Casimir inequalities for the spin-(½, 1, 1, ½) Heisenberg chain of linked tetrahedra

Each cell n ∈ ℤ has spins aₙ, bₙ, cₙ and dₙ of lengths ½, 1, 1 and ½ (ħ = 1), and

H = Σₙ [aₙ·bₙ + aₙ·cₙ + aₙ·dₙ + bₙ·cₙ + bₙ·dₙ + cₙ·dₙ + dₙ·aₙ₊₁].

Bound the ground-state energy per cell, e, in exact rationals by adding angular momenta.

Bounds and percentage ranges are rounded outwards (lower ends down, upper ends up). The gap and percentages come from the printed bounds.

Averaged over n, let x = ⟨aₙ·bₙ + aₙ·cₙ + bₙ·dₙ + cₙ·dₙ⟩/4, y = ⟨aₙ·dₙ⟩, z = ⟨bₙ·cₙ⟩ and u = ⟨dₙ·aₙ₊₁⟩, so that e = 4x + y + z + u. A block here is two groups of spins, with one coupling inside each and one between them. The pairs in a group of total length A add up to [A(A + 1) − Σs(s + 1)]/2, and groups of lengths A ≥ B have a scalar product in [−B(A + 1), AB]. A block's lowest level, averaged over its images under the lattice's symmetries, is a linear inequality on the means, and a linear program combines these.

Single bonds give x ≥ −1, y ≥ −3/4, z ≥ −2 and u ≥ −3/4, so e ≥ −4 − 3/4 − 2 − 3/4 = −15/2 = −7.5.

Blocks of three spins:
- With a₁ + d₁ of length 0 or 1, b₁·(a₁ + d₁) + 2 a₁·d₁ is at least 0 − 3/2 = −3/2 or −2 + 1/2 = −3/2, so x + y ≥ −3/4 (the last optimum had −7/4).
- (a₁ + b₁ + c₁)² ≥ 3/4 (spin ½ or more) puts its three pairs' sum at or above (3/4 − 3/4 − 2×2)/2, so 2x + z ≥ −2 (was −4).
- d₁·(c₁ + a₂) ≥ −½×(3/2 + 1), so x + u ≥ −5/4 (was −7/4).
Then e = (x + y) + (2x + z) + (x + u) ≥ −3/4 − 2 − 5/4 = −4. An optimal point is x = −1/2, y = −1/4, z = −1, u = −3/4.

Blocks of four spins:
- With a₁ + c₁ + d₁ of length 0, 1 or 2, b₁·(a₁ + c₁ + d₁) + 2 (a₁·c₁ + a₁·d₁ + c₁·d₁) is at least 0 − 7/2 = −7/2, −2 − 3/2 = −7/2 or −3 + 5/2 = −1/2, so 6x + 2y + z ≥ −7/2 (was −9/2).
Then e = (1/2)(6x + 2y + z) + (1/2)(2x + z) + u ≥ −7/4 − 1 − 3/4 = −7/2 = −3.5. An optimal point is x = −1/4, y = −1/4, z = −3/2, u = −3/4. Such blocks of five or six gain nothing in x, y, z and u alone.

Bring in the uncoupled p = ⟨bₙ·aₙ₊₁ + cₙ·aₙ₊₁ + dₙ·bₙ₊₁ + dₙ·cₙ₊₁⟩/4 and q = ⟨aₙ·aₙ₊₁ + dₙ·dₙ₊₁⟩/2, which must cancel in the end:
- With a₁ + b₁ + c₁ + a₂ of length 0, 1, 2 or 3, 4 d₁·(a₁ + b₁ + c₁ + a₂) + a₁·b₁ + a₁·c₁ + a₁·a₂ + b₁·c₁ + b₁·a₂ + c₁·a₂ is at least 0 − 11/4 = −11/4, −4 − 7/4 = −23/4, −6 + 1/4 = −23/4 or −8 + 13/4 = −19/4, so 10x + 4y + z + 4u + 2p + q ≥ −23/4.
- With a₁ + b₁ + c₁ of length ½, 3/2 or 5/2, −3 a₂·(a₁ + b₁ + c₁) + a₁·b₁ + a₁·c₁ + b₁·c₁ is at least −3/4 − 2 = −11/4, −9/4 − 1/2 = −11/4 or −15/4 + 2 = −7/4, so 2x + z − 6p − 3q ≥ −11/4.
Then e = (1/4)(10x + 4y + z + 4u + 2p + q) + (2/3)(2x + z) + (1/12)(2x + z − 6p − 3q) ≥ −23/16 − 4/3 − 11/48 = −3. An optimal point is x = 0, y = −3/4, z = −2, u = −1/4, p = 0, q = 1/4.

All two-group blocks of up to six among seven consecutive spins (ordered a₁, b₁, c₁, d₁, a₂, …), with 11 unknowns, stay at −3. The uncoupled p and q were picked with hindsight, by trying subsets of the means in this program's certificate.

From above, take products of blocks in which two groups at full length are coupled to their least total spin. The projection theorem gives the moments, and a bond between blocks has their product. Periods of 1 and 2 cells were searched.
- Single spins, repeated every cell: point a₁, c₁ up and b₁, d₁ down. Then x = (−2×1/2 + 2×1/2)/4 = 0, y = −1/4, z = −1 and u = −1/4, so e ≤ −3/2 = −1.5.
- Pairs, repeated every cell: couple b₁ with c₁ to a singlet, so that ⟨b₁·c₁⟩ = −2; couple d₁ with a₂ to a singlet, so that ⟨d₁·a₂⟩ = −3/4. Then x = 0, y = 0, z = −2 and u = −3/4, so e ≤ −11/4 = −2.75.
- Up to four spins: nothing lower was found.

Numerically, locally translation-invariant density matrices on 9 spins certify e ≥ −2.935 (0.8 s for the best cluster tried), and a matrix-product state of bond dimension 32 certifies e ≤ −2.886 (1 s). The gap between the rational bounds −3 and −11/4 is 0.250, about 8.7% of |e| ≈ 2.886. By the numerical bounds, the rational lower bound's own error is 26 to 46% of that gap.

The matrix-product state has x = 0.000, y = −0.446, z = −2.000, u = −0.440, p = 0.000 and q = 0.182 (uncertified). Its excess over −3, which includes its own error, is the sum of each inequality's slack times its multiplier:

inequality | slack | multiplier | product
10x + 4y + z + 4u + 2p + q ≥ −23/4 | 0.388 | 1/4 | 0.097
2x + z ≥ −2 | 0.000 | 2/3 | 0.000
2x + z − 6p − 3q ≥ −11/4 | 0.204 | 1/12 | 0.017

These products, from the rounded means, add up to 0.114.